Ising model on the hexagonal lattice of chains, with J₁, J₂, J₄ and h

The infinite hexagonal lattice of chains consists of the integer points (x, y, z), with metric R² = 3x² + 3xy + 3y² + 2z². Each site has a spin σ = ±1, and H = Σ J σᵢσⱼ − Σ h σᵢ, counting each pair once, with couplings labelled by symmetry class.

class | R² | example | pairs per site
1 | 2 | (0,0,0) to (0,0,1) | 1
2 | 3 | (0,0,0) to (1,0,0) | 3
4 | 8 | (0,0,0) to (0,0,2) | 1

Bound the ground-state energy per site, E₀, for (J₁, J₂, J₄, h) = (3, 1, 1, 4), (−6, 5, 5, 22), (−3, 1, 1, 1), (3, 1, 1, 1), (3, 2, −1, 10) and (−5, −2, 5, 1).

With spatial averages M = ⟨σ⟩ and C = ⟨σᵢσⱼ⟩, the energy per site is E = J₁C₁ + 3J₂C₂ + J₄C₄ − hM. An inequality that holds in every state of a small cluster can be averaged over all the cluster's symmetry images. That makes it a linear constraint on these moments in any configuration, periodic or not. Below, a, b, c, … are the values on a cluster's sites, in order, and brackets give the classes of their pairs. Each step adds a constraint that the last optimum violates, and minimizes E again. The steps were picked from a wider search, with the final certificate known.

For (3, 1, 1, 4), E = −4M + 3C₁ + 3C₂ + C₄. Term by term, E ≥ −11 at the moments (M, C₁, C₂, C₄) = (1, −1, −1, −1).
On the pair a (0,0,0), b (0,0,1) [in class 1], L₁ = ⟨(1−a)(1−b)⟩ = 1 − 2M + C₁ ≥ 0. It was −2 at the last optimum; now linear programming gives E ≥ −7 at (0, −1, −1, −1).
On the equilateral triangle a (0,0,0), b (1,0,0), c (0,1,0) [all pairs in class 2], ⟨(a+b+c)²⟩ = 3 + 6C₂ ≥ 1, as the sum is odd, so L₂ = 1 + 3C₂ ≥ 0. It was −2; now E ≥ −5 at (0, −1, −1/3, −1).
On (0,0,0), (0,0,1), (0,0,2) [ab, bc in class 1; ac in 4], (a+b+c)² ≥ 1 gives L₃ = 1 + 2C₁ + C₄ ≥ 0. It was −2; now E ≥ −4 at (1/2, 0, −1/3, −1).
On (0,0,0), (0,0,2) [in class 4], L₄ = ⟨(1−a)(1−b)⟩ = 1 − 2M + C₄ ≥ 0. It was −1; now E ≥ −11/3 at (1/3, −1/3, −1/3, −1/3).
The certificate is E + 11/3 = (5/3)L₁ + L₂ + (2/3)L₃ + (1/3)L₄, in which no term is negative. From above, a search of periodic cells suggests σ = −1 only where x − y − z ≡ 0 mod 3 (3-site cell). Per cell 2 of 3, 6 of 9 and 2 of 3 pairs are antiparallel, which matches the optimum, so E₀ = −11/3.
Relative to the ordering energy (a uniformly random configuration’s energy minus this one’s), 11/3, the gap went 200%, 91%, 36%, 9.1%, 0, and dropping one constraint reopens it to 91% (L₁), 55% (L₂), 36% (L₃) or 9.1% (L₄). For general couplings the multipliers are (J₁ − 2J₄ + h)/3 on L₁, J₂ on L₂, (2J₁ + 2J₄ − h)/6 on L₃ and (4J₄ + h − 2J₁)/6 on L₄. Varying h alone, the proof holds for 2 ≤ h ≤ 8. Below 2 the structure is beaten by σ = −1 only where y + z ≡ 0 mod 2 (2-site cell), with moments (0, −1, −1/3, 1).

For (−6, 5, 5, 22), E = −22M − 6C₁ + 15C₂ + 5C₄. With L₁ to L₄, E ≥ −28 at (1, 1, −1/3, 1).
On (0,0,0), (1,0,0) [in class 2], L₅ = ⟨(1−a)(1−b)⟩ = 1 − 2M + C₂ ≥ 0. It was −4/3; now E ≥ −20 at (1/3, 1, −1/3, −1/3).
On the sites of L₃, (a−b+c)² ≥ 1 gives L₆ = 1 − 2C₁ + C₄ ≥ 0. It was −4/3; now E ≥ −16 at (1/3, 1/3, −1/3, −1/3).
The certificate is E + 16 = 2L₂ + 2L₄ + 9L₅ + 3L₆. Take σ = −1 only where 2x − 2y − z ≡ 0, 1 mod 6 (6-site cell). Per cell 2 of 6, 12 of 18 and 4 of 6 pairs are antiparallel, which matches the optimum, so E₀ = −16.
Relative to the ordering energy, 16, the gap went 75%, 25%, 0, and dropping one constraint reopens it to 25% (L₂), 8.3% (L₄), 75% (L₅) or 25% (L₆). As C₁ = 1/3 + (1/6)L₂ + (1/2)L₄ − (1/2)L₅ − (1/2)L₆, any configuration within ε of E₀ has 1/3 − (1/6)ε ≤ C₁ ≤ 1/3 + (1/4)ε.

For (−3, 1, 1, 1), E = −M − 3C₁ + 3C₂ + C₄. With L₁ to L₆, E ≥ −10/3 at (1/3, 1, −1/3, 1).
The certificate is E + 10/3 = (5/6)L₂ + (1/2)L₅ + L₆ + (1 − C₁). Take σ = −1 only where x − y ≡ 0 mod 3 (3-site cell). Per cell 0 of 3, 6 of 9 and 0 of 3 pairs are antiparallel, which matches the optimum, so E₀ = −10/3.
Relative to the ordering energy, 10/3, dropping one constraint reopens the gap to 50% (L₂), 20% (L₅) or 50% (L₆). The simpler choice of σ = +1 everywhere has moments (1, 1, 1, 1), so the certificate's nonzero term is L₂ = 4, and it lies (5/6)·4 = 10/3 above the lower bound.

For (3, 1, 1, 1), E = −M + 3C₁ + 3C₂ + C₄. With L₁ to L₆, E ≥ −3 at (0, −1, −1/3, 1).
The certificate is E + 3 = (1/2)L₁ + L₂ + L₃ + (1/2)(1 + C₁). Take σ = −1 only where y + z ≡ 0 mod 2 (2-site cell). Per cell 2 of 2, 4 of 6 and 0 of 2 pairs are antiparallel, which matches the optimum, so E₀ = −3.
Relative to the ordering energy, 3, dropping one constraint reopens the gap to 11% (L₁), 67% (L₂) or 67% (L₃). For general couplings the multipliers are h/2 on L₁, J₂ on L₂, J₄ on L₃ and (2J₁ − 4J₄ − h)/2 on (1 + C₁). Varying h alone, the proof holds for 0 ≤ h ≤ 2. Above 2 the structure is beaten by σ = −1 only where x − y − z ≡ 0 mod 3 (3-site cell), with moments (1/3, −1/3, −1/3, −1/3).

For (3, 2, −1, 10), E = −10M + 3C₁ + 6C₂ − C₄. With L₁ to L₆, E ≥ −22/3 at (1/3, −1/3, −1/3, 1).
The certificate is E + 22/3 = 3L₁ + (4/3)L₂ + 2L₅ + (1 − C₄). Take σ = −1 only where 2x − 2y + 3z ≡ 0, 1 mod 6 (6-site cell). Per cell 4 of 6, 12 of 18 and 0 of 6 pairs are antiparallel, which matches the optimum, so E₀ = −22/3.
Relative to the ordering energy, 22/3, dropping one constraint reopens the gap to 27% (L₁), 36% (L₂) or 36% (L₅). The simpler choice of σ = −1 only where x − y − z ≡ 0 mod 3 (3-site cell) has moments (1/3, −1/3, −1/3, −1/3), so the certificate's nonzero term is 1 − C₄ = 4/3, and it lies 4/3 above the lower bound.

For (−5, −2, 5, 1), E = −M − 5C₁ − 6C₂ + 5C₄. With L₁ to L₆, E ≥ −11 at (0, 0, 1, −1).
The certificate is E + 11 = (1/2)L₄ + (5/2)L₆ + 6(1 − C₂) + 2(1 + C₄). Take σ = −1 only where z ≡ 0, 1 mod 4 (4-site cell). Per cell 2 of 4, 0 of 12 and 4 of 4 pairs are antiparallel, which matches the optimum, so E₀ = −11.
Relative to the ordering energy, 11, dropping one constraint reopens the gap to 4.5% (L₄) or 45% (L₆). As M = −(1/2)L₄ + (1/2)(1 + C₄), any configuration within ε of E₀ has −ε ≤ M ≤ (1/4)ε.

The searches whose results were kept took 0.9 s.